First hole band in a continuum model of alternately twisted trilayer MoTe₂ at 4.5°, with a 2 meV bias

Take a moiré period of 4.5 nm and a mass of 0.6 mₑ, rounded so that a wave p = (h, j), in reciprocal vectors 60° apart, costs 165|p|² = 165(h² + hj + j²) meV. Summing over g = (1, 0), (−1, 1), (0, −1), and with illustrative couplings, one valley's holes see −30 Σ cos(g·r + 90°) + 1 in layer 1, −60 Σ cos(g·r − 90°) in layer 2 and −30 Σ cos(g·r + 90°) − 1 in layer 3. Tunnelling out of layer 2 multiplies by −9 Σ exp(iq·r), over q = (−1/3, −1/3), (2/3, −1/3), (−1/3, 2/3). Bloch vector k has p = k + G + K in layers 1 and 3 and k + G − K in layer 2, with K = (1/3, 1/3). G is any reciprocal vector. With bands E₁(k) ≤ E₂(k) ≤ …, bound the first one's width W and the gap Δ = min E₂ − max E₁, and test whether the band is topological.

Bounds not marked as approximate are rounded outwards (lower ones down, upper ones up), scaled squared distances up and margins down. Percentages and bounds on W and Δ come from the printed numbers.

The potential is at least −155.9 and the tunnelling at most 38.2 in norm, so H ≥ 165|p|² − 194.1. Using that on the waves beyond a cutoff, in the Schur complement, gives a lower matrix to set against Ritz's. At Γ and ±K, combine each wave with its turns by 120°, which takes (1, 0) to (−1, 1), and by 240°, weighted by 1, ωᵐ and ω²ᵐ, with ω = exp(2πi/3). H conserves this rotation index m, and the waves with |p|² ≤ 1/3 give these small matrices:

k | m | layer: diagonal entry | size of coupling | lowest level ≤ | with more waves
Γ | 0 | 1: 55 + 1 − 30 cos 90° = 56; 2: 55 − 60 cos 90° = 55; 3: 55 − 1 − 30 cos 90° = 54 | 18, 18 | 29.6 | [25.8, 25.9]
Γ | 1 | 1: 55 + 1 − 30 cos 210° ≈ 81.98; 2: 55 − 60 cos 210° ≈ 106.96; 3: 55 − 1 − 30 cos 210° ≈ 79.98 | 9, 9 | 75.7 | [59.9, 60.0]
Γ | 2 | 1: 55 + 1 − 30 cos 330° ≈ 30.02; 2: 55 − 60 cos 330° ≈ 3.04; 3: 55 − 1 − 30 cos 330° ≈ 28.02 | 9, 9 | −2.1 | [−16.9, −16.8]
K | 0 | 1: 55 + 1 − 30 cos 90° = 56; 2: 0; 3: 55 − 1 − 30 cos 90° = 54 | 9√3, 9√3 | −7.7 | [−35.5, −35.4]
K | 1 | 1: 55 + 1 − 30 cos 330° ≈ 30.02; 3: 55 − 1 − 30 cos 330° ≈ 28.02 | 0 | 28.1 | [21.9, 22.0]
K | 2 | 1: 55 + 1 − 30 cos 210° ≈ 81.98; 3: 55 − 1 − 30 cos 210° ≈ 79.98 | 0 | 80.0 | [69.2, 69.3]
−K | 0 | 1: 1; 2: 55 − 60 cos 90° = 55; 3: −1 | 9√3, 9√3 | −7.8 | [−15.1, −15.0]
−K | 1 | 2: 55 − 60 cos 330° ≈ 3.04 | – | 3.1 | [−15.9, −15.8]
−K | 2 | 2: 55 − 60 cos 210° ≈ 106.96 | – | 107.0 | [76.8, 76.9]

In the whole zone |k| ≤ 1/√3, and one lower matrix serves for all levels below 25 if the omitted waves lie higher:

waves | omitted waves at least | upper − lower for E₁ and E₂ at the corners
36 | 165(√(13/3) − 1/√3)² − 194.1 ≈ 179 | up to about 4.2
63 | 165(√(19/3) − 1/√3)² − 194.1 ≈ 426 | up to about 0.17
108 | 165(√(31/3) − 1/√3)² − 194.1 ≈ 953 | up to about 0.0013

The rotations and a mirror with complex conjugation leave 1/6 of the zone, a triangle with corners Γ = (0, 0), K′ = (2/3, −1/3) and K = (1/3, 1/3) (K′ is equivalent to −K). Cut it into cells, and let μ ≤ E₁ be the lower matrix's least eigenvalue. For any point c, μ − 165|k − c|² is concave in k, so its least value at the corners bounds the whole cell. With rounded entries, four triangles give E₁ ≥ −39.8:

corners | μ there | c | 165 × squared distance to c | least difference
Γ, (1/3, −1/6), (1/6, 1/6) | −16.9, −20.1, −27.3 | (0.21, 0.09) | 11.8, 8.2, 0.8 | −28.7
(1/6, 1/6), (1/3, −1/6), K | −27.3, −20.1, −35.5 | (0.33, 0.18) | 4.8, 19.7, 4.0 | −39.8
(1/3, −1/6), (1/2, 0), K | −20.1, −27.6, −35.5 | (0.33, 0.18) | 19.7, 5.1, 4.0 | −39.8
(1/3, −1/6), K′, (1/2, 0) | −20.1, −15.9, −27.6 | (0.46, −0.04) | 8.0, 11.3, 0.8 | −28.4

From above, freeze each cell's lowest state at its centre. Its energy is convex in k, so the corners prove E₁ ≤ −7.4:

corners | frozen state's energy there
Γ, (1/3, −1/6), (1/6, 1/6) | −10.1, −15.3, −20.8
(1/6, 1/6), (1/3, −1/6), K | −26.4, −7.4, −30.0
(1/3, −1/6), (1/2, 0), K | −7.6, −26.8, −29.8
(1/3, −1/6), K′, (1/2, 0) | −15.5, −10.8, −21.6

E₂ is bounded from below like E₁, after adding to the lower matrix a large multiple of the projector on the centre's lowest state, which has rank one. Conversely, E₁ ≤ −35.444 at K, E₁ ≥ −15.877 at K′ and E₂ ≤ −15.003 at K′, so Δ ≤ 0.874 and W ≥ 19.567. The slack is the distance to that, as a share of it. Now bisect the worst cell repeatedly, each half keeping its parent's bound if that is better. Here the corner values and distances aren't rounded.

triangles, at most | min E₁ ≥ | max E₁ ≤ | min E₂ ≥ | W ≤ | slack | time
4 | −39.6 | −7.4 | −15.3 | 32.2 | 65% | 0.3 s
16 | −35.47 | −14.91 | −15.01 | 20.56 | 5.1% | 1.5 s
64 | −35.465 | −15.875 | −15.008 | 19.590 | 0.12% | 2.4 s

So 19.567 ≤ W ≤ 19.590 and 0.867 ≤ Δ ≤ 0.874 meV. The band is isolated, with Δ/W ≥ 0.044, and has m = 2, 0 and 1 at Γ, K and −K. Up to sign, their sum is the Chern number modulo 3, so that is a multiple of 3, perhaps zero.

As the phase varies from its 90°, these are the lowest state's m and the least margin by which it lies below the next:

phase | Γ | K | −K
10° | 0, by 60 | 0, by 70 | 0, by 36
40° | 0, by 50 | 0, by 66 | 0, by 25
70° | 2, by 5.3 | 0, by 60 | 0, by 11
100° | 2, by 43 | 0, by 57 | 1, by 8.1
130° | 2, by 46 | 0, by 58 | 1, by 13
160° | 2, by 35 | 0, by 55 | 0, by 4.1

So bands 1 and 2 touch at Γ between 40 and 70°, and at −K between 70 and 100°, and at −K between 130 and 160°.